Supersymmetric fermions on a graph of six sites and eight bonds

Spinless fermions may not occupy both ends of a bond, and the bonds are 1–2, 2–3, 2–4, 2–5, 2–6, 4–5, 4–6, 5–6. Pᵢ projects on the states with all neighbours of i empty, and H = Σᵢ λᵢ²Pᵢ + Σ λᵢλⱼ(Pᵢc†ᵢcⱼPⱼ + h.c.), the second sum over bonds. Find the lowest eigenvalue E₀, and the particle numbers N at which it occurs, for
  (a) λ = (3, 2, 3, 3, 2, 3)
  (b) λ = (3, 3, 3, 3, 1, 3)
  (c) λ = (2, 1, 2, 2, 2, 2)
  (d) λ = (1, 1, 1, 2, 2, 2)

(a) Q = Σ λᵢcᵢPᵢ has Q² = 0 and QQ† + Q†Q = H. So H ≥ 0, and Q pairs every state of positive energy with one of the other parity. Counting configurations by N gives Witten's index 1 − 6 + 7 − 3 = −1, so E₀ = 0. With kets listing the occupied sites, created in ascending order, Q|i⟩ = λᵢ|∅⟩ and
  Q|13⟩ = −3|1⟩ + 3|3⟩; Q|14⟩ = −3|1⟩ + 3|4⟩; Q|15⟩ = −2|1⟩ + 3|5⟩; Q|16⟩ = −3|1⟩ + 3|6⟩; Q|34⟩ = −3|3⟩ + 3|4⟩; Q|35⟩ = −2|3⟩ + 3|5⟩; Q|36⟩ = −3|3⟩ + 3|6⟩
  Q|134⟩ = 3|13⟩ − 3|14⟩ + 3|34⟩; Q|135⟩ = 2|13⟩ − 3|15⟩ + 3|35⟩; Q|136⟩ = 3|13⟩ − 3|16⟩ + 3|36⟩
On N = 1 to 3, Q has the ranks 1, 4, 3, whatever the λ, as rescaling each ket by the product of its λᵢ shows. A sector has as many zero-energy states as configurations, minus the ranks of Q into it and out of it. At N = 1 the number of zero-energy states is 6 − 1 − 4 = 1, namely 3|1⟩ − 20|2⟩ + 3|3⟩ + 3|4⟩ + 2|5⟩ + 3|6⟩. On that state Q gives the coefficients 9 − 40 + 9 + 9 + 4 + 9 on |∅⟩, and Q† gives −9 + 9 on |13⟩, −9 + 9 on |14⟩, −6 + 6 on |15⟩, −9 + 9 on |16⟩, −9 + 9 on |34⟩, −6 + 6 on |35⟩, −9 + 9 on |36⟩. All these sums vanish. So E₀ = 0, and it occurs only at N = 1.

(b) Now
  Q|13⟩ = −3|1⟩ + 3|3⟩; Q|14⟩ = −3|1⟩ + 3|4⟩; Q|15⟩ = −|1⟩ + 3|5⟩; Q|16⟩ = −3|1⟩ + 3|6⟩; Q|34⟩ = −3|3⟩ + 3|4⟩; Q|35⟩ = −|3⟩ + 3|5⟩; Q|36⟩ = −3|3⟩ + 3|6⟩
  Q|134⟩ = 3|13⟩ − 3|14⟩ + 3|34⟩; Q|135⟩ = |13⟩ − 3|15⟩ + 3|35⟩; Q|136⟩ = 3|13⟩ − 3|16⟩ + 3|36⟩
On N = 1 to 3, Q has the ranks 1, 4, 3. At N = 1 the number of zero-energy states is 6 − 1 − 4 = 1, namely 9|1⟩ − 37|2⟩ + 9|3⟩ + 9|4⟩ + 3|5⟩ + 9|6⟩. On that state Q gives the coefficients 27 − 111 + 27 + 27 + 3 + 27 on |∅⟩, and Q† gives −27 + 27 on |13⟩, −27 + 27 on |14⟩, −9 + 9 on |15⟩, −27 + 27 on |16⟩, −27 + 27 on |34⟩, −9 + 9 on |35⟩, −27 + 27 on |36⟩. All these sums vanish. So E₀ = 0, and it occurs only at N = 1.

(c) Now
  Q|13⟩ = −2|1⟩ + 2|3⟩; Q|14⟩ = −2|1⟩ + 2|4⟩; Q|15⟩ = −2|1⟩ + 2|5⟩; Q|16⟩ = −2|1⟩ + 2|6⟩; Q|34⟩ = −2|3⟩ + 2|4⟩; Q|35⟩ = −2|3⟩ + 2|5⟩; Q|36⟩ = −2|3⟩ + 2|6⟩
  Q|134⟩ = 2|13⟩ − 2|14⟩ + 2|34⟩; Q|135⟩ = 2|13⟩ − 2|15⟩ + 2|35⟩; Q|136⟩ = 2|13⟩ − 2|16⟩ + 2|36⟩
On N = 1 to 3, Q has the ranks 1, 4, 3. At N = 1 the number of zero-energy states is 6 − 1 − 4 = 1, namely |1⟩ − 10|2⟩ + |3⟩ + |4⟩ + |5⟩ + |6⟩. On that state Q gives the coefficients 2 − 10 + 2 + 2 + 2 + 2 on |∅⟩, and Q† gives −2 + 2 on |13⟩, −2 + 2 on |14⟩, −2 + 2 on |15⟩, −2 + 2 on |16⟩, −2 + 2 on |34⟩, −2 + 2 on |35⟩, −2 + 2 on |36⟩. All these sums vanish. So E₀ = 0, and it occurs only at N = 1.

(d) Now
  Q|13⟩ = −|1⟩ + |3⟩; Q|14⟩ = −2|1⟩ + |4⟩; Q|15⟩ = −2|1⟩ + |5⟩; Q|16⟩ = −2|1⟩ + |6⟩; Q|34⟩ = −2|3⟩ + |4⟩; Q|35⟩ = −2|3⟩ + |5⟩; Q|36⟩ = −2|3⟩ + |6⟩
  Q|134⟩ = 2|13⟩ − |14⟩ + |34⟩; Q|135⟩ = 2|13⟩ − |15⟩ + |35⟩; Q|136⟩ = 2|13⟩ − |16⟩ + |36⟩
On N = 1 to 3, Q has the ranks 1, 4, 3. At N = 1 the number of zero-energy states is 6 − 1 − 4 = 1, namely |1⟩ − 14|2⟩ + |3⟩ + 2|4⟩ + 2|5⟩ + 2|6⟩. On that state Q gives the coefficients 1 − 14 + 1 + 4 + 4 + 4 on |∅⟩, and Q† gives −1 + 1 on |13⟩, −2 + 2 on |14⟩, −2 + 2 on |15⟩, −2 + 2 on |16⟩, −2 + 2 on |34⟩, −2 + 2 on |35⟩, −2 + 2 on |36⟩. All these sums vanish. So E₀ = 0, and it occurs only at N = 1.